Pair creation of bosons on a star with four arms

The a are boson annihilation operators. Enclose the lowest eigenvalue E₀ of
  (a) H = 7a₁†a₁ + 6a₂†a₂ + 6a₃†a₃ + 6a₄†a₄ + 6a₅†a₅ + (2a₁a₂ + 2a₁a₃ + 2a₁a₄ + 2a₁a₅ + h.c.)
  (b) H = 10a₁†a₁ + 5a₂†a₂ + 9a₃†a₃ + 9a₄†a₄ + 9a₅†a₅ + (2a₁a₂ + 2a₁a₃ + 2a₁a₄ + 2a₁a₅ + h.c.)
  (c) H = 10a₁†a₁ + 10a₂†a₂ + 10a₃†a₃ + 10a₄†a₄ + 10a₅†a₅ + (3a₁a₂ + 3a₁a₃ + 3a₁a₄ + 3a₁a₅ + h.c.)
  (d) H = 8a₁†a₁ + 8a₂†a₂ + 8a₃†a₃ + 8a₄†a₄ + 8a₅†a₅ + (3a₁a₂ + 3a₁a₃ + 3a₁a₄ + 3a₁a₅ + h.c.)

Bounds are rounded outwards (lower ones down, upper ones up). Percentages come from the rounded numbers as printed.

(a) Write |A|² for A†A, and share each pair term between the squares of its two sites:
  |6a₁ + a₂† + a₃† + a₄† + a₅†|² = 4 + 36a₁†a₁ + a₂†a₂ + a₃†a₃ + a₄†a₄ + a₅†a₅ + (6a₁a₂ + 6a₁a₃ + 6a₁a₄ + 6a₁a₅ + a₃†a₂ + a₄†a₂ + a₅†a₂ + a₄†a₃ + a₅†a₃ + a₅†a₄ + h.c.)
  |a₁† + 5a₂|² = 1 + a₁†a₁ + 25a₂†a₂ + (5a₁a₂ + h.c.)
  |a₁† + 5a₃|² = 1 + a₁†a₁ + 25a₃†a₃ + (5a₁a₃ + h.c.)
  |a₁† + 5a₄|² = 1 + a₁†a₁ + 25a₄†a₄ + (5a₁a₄ + h.c.)
  |a₁† + 5a₅|² = 1 + a₁†a₁ + 25a₅†a₅ + (5a₁a₅ + h.c.)
Subtracting these from H with weights 1/6, 1/5, 1/5, 1/5, 1/5 leaves R, where
  30R = −44 + 6a₁†a₁ + 25a₂†a₂ + 25a₃†a₃ + 25a₄†a₄ + 25a₅†a₅ − (5a₃†a₂ + 5a₄†a₂ + 5a₅†a₂ + 5a₄†a₃ + 5a₅†a₃ + 5a₅†a₄ + h.c.).
Its quadratic part is diagonally dominant, hence nonnegative, so E₀ ≥ −22/15 ≥ −1.4667.

For an upper bound, take (7 − a₁†a₂† − a₁†a₃† − a₁†a₄† − a₁†a₅†)|0⟩. With amplitudes v₀ and vᵢⱼ, pair couplings g and frequencies ω, the energy is 2v₀Σ gᵢⱼvᵢⱼ + Σ (ωᵢ + ωⱼ)vᵢⱼ² over the squared norm. So ⟨H⟩ = [14·(−8) + 13 + 13 + 13 + 13]/53 = −60/53 ≤ −1.1320.

Hence −1.4667 ≤ E₀ ≤ −1.1320, a gap of 30% of the trial energy's depth below the vacuum (at 0). Numerically (uncertified) E₀ ≈ −1.3765, so the upper bound has 73% of the slack.

(b) Take
  |18a₁ + 3a₂† + 2a₃† + 2a₄† + 2a₅†|² = 21 + 324a₁†a₁ + 9a₂†a₂ + 4a₃†a₃ + 4a₄†a₄ + 4a₅†a₅ + (54a₁a₂ + 36a₁a₃ + 36a₁a₄ + 36a₁a₅ + 6a₃†a₂ + 6a₄†a₂ + 6a₅†a₂ + 4a₄†a₃ + 4a₅†a₃ + 4a₅†a₄ + h.c.)
  |a₁† + 8a₂|² = 1 + a₁†a₁ + 64a₂†a₂ + (8a₁a₂ + h.c.)
  |a₁† + 8a₃|² = 1 + a₁†a₁ + 64a₃†a₃ + (8a₁a₃ + h.c.)
  |a₁† + 8a₄|² = 1 + a₁†a₁ + 64a₄†a₄ + (8a₁a₄ + h.c.)
  |a₁† + 8a₅|² = 1 + a₁†a₁ + 64a₅†a₅ + (8a₁a₅ + h.c.)
Subtracting these from H with weights 1/36, 1/16, 1/8, 1/8, 1/8 leaves R, where
  144R = −147 + 81a₁†a₁ + 108a₂†a₂ + 128a₃†a₃ + 128a₄†a₄ + 128a₅†a₅ − (24a₃†a₂ + 24a₄†a₂ + 24a₅†a₂ + 16a₄†a₃ + 16a₅†a₃ + 16a₅†a₄ + h.c.).
Its quadratic part is diagonally dominant, hence nonnegative, so E₀ ≥ −49/48 ≥ −1.0209.

For an upper bound, take (9 − a₁†a₂† − a₁†a₃† − a₁†a₄† − a₁†a₅†)|0⟩. So ⟨H⟩ = [18·(−8) + 15 + 19 + 19 + 19]/85 = −72/85 ≤ −0.8470.

Hence −1.0209 ≤ E₀ ≤ −0.8470, a gap of 21% of the trial energy's depth below the vacuum (at 0). Numerically E₀ ≈ −0.9495, so the upper bound has 59% of the slack.

(c) Take
  |6a₁ + a₂† + a₃† + a₄† + a₅†|² = 4 + 36a₁†a₁ + a₂†a₂ + a₃†a₃ + a₄†a₄ + a₅†a₅ + (6a₁a₂ + 6a₁a₃ + 6a₁a₄ + 6a₁a₅ + a₃†a₂ + a₄†a₂ + a₅†a₂ + a₄†a₃ + a₅†a₃ + a₅†a₄ + h.c.)
  |a₁† + 6a₂|² = 1 + a₁†a₁ + 36a₂†a₂ + (6a₁a₂ + h.c.)
  |a₁† + 6a₃|² = 1 + a₁†a₁ + 36a₃†a₃ + (6a₁a₃ + h.c.)
  |a₁† + 6a₄|² = 1 + a₁†a₁ + 36a₄†a₄ + (6a₁a₄ + h.c.)
  |a₁† + 6a₅|² = 1 + a₁†a₁ + 36a₅†a₅ + (6a₁a₅ + h.c.)
Subtracting these from H with weights 1/4, 1/4, 1/4, 1/4, 1/4 leaves R, where
  4R = −8 + 3a₂†a₂ + 3a₃†a₃ + 3a₄†a₄ + 3a₅†a₅ − (a₃†a₂ + a₄†a₂ + a₅†a₂ + a₄†a₃ + a₅†a₃ + a₅†a₄ + h.c.).
Its quadratic part is diagonally dominant, hence nonnegative, so E₀ ≥ −2.

For an upper bound, take (7 − a₁†a₂† − a₁†a₃† − a₁†a₄† − a₁†a₅†)|0⟩. So ⟨H⟩ = [14·(−12) + 20 + 20 + 20 + 20]/53 = −88/53 ≤ −1.6603.

Hence −2 ≤ E₀ ≤ −1.6603, a gap of 20% of the trial energy's depth below the vacuum (at 0). Numerically E₀ ≈ −2.0000, so the upper bound has all of the slack.

(d) Take
  |4a₁ + a₂† + a₃† + a₄† + a₅†|² = 4 + 16a₁†a₁ + a₂†a₂ + a₃†a₃ + a₄†a₄ + a₅†a₅ + (4a₁a₂ + 4a₁a₃ + 4a₁a₄ + 4a₁a₅ + a₃†a₂ + a₄†a₂ + a₅†a₂ + a₄†a₃ + a₅†a₃ + a₅†a₄ + h.c.)
  |a₁† + 4a₂|² = 1 + a₁†a₁ + 16a₂†a₂ + (4a₁a₂ + h.c.)
  |a₁† + 4a₃|² = 1 + a₁†a₁ + 16a₃†a₃ + (4a₁a₃ + h.c.)
  |a₁† + 4a₄|² = 1 + a₁†a₁ + 16a₄†a₄ + (4a₁a₄ + h.c.)
  |3a₁† + 14a₅|² = 9 + 9a₁†a₁ + 196a₅†a₅ + (42a₁a₅ + h.c.)
Subtracting these from H with weights 3/8, 3/8, 3/8, 3/8, 1/28 leaves R, where
  56R = −165 + 31a₁†a₁ + 91a₂†a₂ + 91a₃†a₃ + 91a₄†a₄ + 35a₅†a₅ − (21a₃†a₂ + 21a₄†a₂ + 21a₅†a₂ + 21a₄†a₃ + 21a₅†a₃ + 21a₅†a₄ + h.c.).
The quadratic part of 56R is 31|a₁|² + (7/5)|−3a₂ − 3a₃ − 3a₄ + 5a₅|² + (8/5)|7a₂ − 3a₃ − 3a₄|² + 4|4a₃ − 3a₄|² + 28|a₄|², so E₀ ≥ −165/56 ≥ −2.9465.

For an upper bound, take (6 − a₁†a₂† − a₁†a₃† − a₁†a₄† − a₁†a₅†)|0⟩. So ⟨H⟩ = [12·(−12) + 16 + 16 + 16 + 16]/40 = −2.

Hence −2.9465 ≤ E₀ ≤ −2, a gap of 47% of the trial energy's depth below the vacuum (at 0). Numerically E₀ ≈ −2.7085, so the upper bound has 75% of the slack.